Anticommutation bounds for Ising bonds with mixed axes in a field on a 7-site fragment of the body-centred cubic lattice

With Pauli matrices X, Y, Z on 7 sites, H is the sum of
XᵢXⱼ on i–j = 1–2, 1–3, 2–6, 2–7, 3–6, 3–7
ZᵢZⱼ on i–j = 4–7, 5–7
−2Zᵢ on every site
Bound its lowest eigenvalue E₀.

Bounds, including those on the stars' eigenvalues, are rounded outwards (lower ones down, upper ones up). Percentages come from the printed bounds.

The 15 terms alone give E₀ ≥ −8×1 − 7×2 = −22. If strings P anticommute in pairs, (Σ cP)² = Σ c². Split H into such groups, and add up their minima:
  X₁X₂ − 2Z₂ ≥ −√5
  X₁X₃ − 2Z₁ ≥ −√5
  X₂X₆ − 2Z₆ ≥ −√5
  X₂X₇ + Z₄Z₇ ≥ −√2
  X₃X₆ − 2Z₃ ≥ −√5
  X₃X₇ − 2Z₇ ≥ −√5
  Z₅Z₇ ≥ −1
  −2Z₄ ≥ −2
  −2Z₅ ≥ −2
So E₀ ≥ −5×√5 − √2 − 1 − 2×2 ≥ −17.595.

Halving some terms between two groups does better:
  X₁X₂ − 2Z₁ ≥ −√5
  X₁X₃ − 2Z₃ ≥ −√5
  X₂X₆ − 2Z₂ ≥ −√5
  0.5X₂X₇ + Z₄Z₇ ≥ −√1.25
  0.5X₂X₇ + Z₅Z₇ ≥ −√1.25
  X₃X₆ − 2Z₆ ≥ −√5
  X₃X₇ − 2Z₇ ≥ −√5
  −2Z₄ ≥ −2
  −2Z₅ ≥ −2
So E₀ ≥ −5×√5 − 2×√1.25 − 2×2 ≥ −17.417.

Or split H into stars, each with the field on a site and half of each of its bonds. Their lowest eigenvalues are at least −2.237 for {1,6}, −2.501 for {2,3}, −2.5 for {4,5} and −3.163 for {7}, so E₀ ≥ −17.639.

From above, take a stabilizer state with Z₁ = Z₂ = Z₃ = Z₄ = Z₅ = Z₆ = +1 and Z₄Z₇ = −1. Then Z₅Z₇ = Z₄Z₇·Z₄·Z₅ = −1 and Z₇ = Z₄Z₇·Z₄ = −1 (frustrated). The other 6 terms average 0, as each anticommutes with one of these (X₁X₂ with Z₁, X₁X₃ with Z₁, X₂X₆ with Z₂, X₂X₇ with Z₂, X₃X₆ with Z₃, X₃X₇ with Z₃). So E₀ ≤ −6×2 − 2×1 + 2 = −12.

Diagonalization certifies −13.31174 ≤ E₀ ≤ −13.31173. Relative to that upper bound, the groups are 31% off, the stars 33% and the stabilizer state 9.9%. A moment bound minimizes ⟨H⟩ requiring only ⟨O†O⟩ ≥ 0, for O in the span of 1 and:
  the 21 single Paulis (23 moments after symmetry): E₀ ≥ −13.893, 4.4% off
  the 15 terms, knowing only which anticommute (Lovász): E₀ ≥ −17.417, 31% off
  the terms, with their true products (31 moments): E₀ ≥ −14.001, 5.2% off
  + all strings on a site or bond (89 moments): E₀ ≥ −13.31186, <0.001% off
  + products of touching terms (114 moments): E₀ ≥ −13.31174, <0.001% off
  + products of any two terms (181 moments, 0.3 s): E₀ ≥ −13.31174, <0.001% off

Uncertified means of each type of term:
term | Lovász | last relaxation | a ground state
XX | −0.447 | −0.509 | −0.509
ZZ | −0.894 | 0.019 | −0.243
Z | 0.924 | 0.736 | 0.698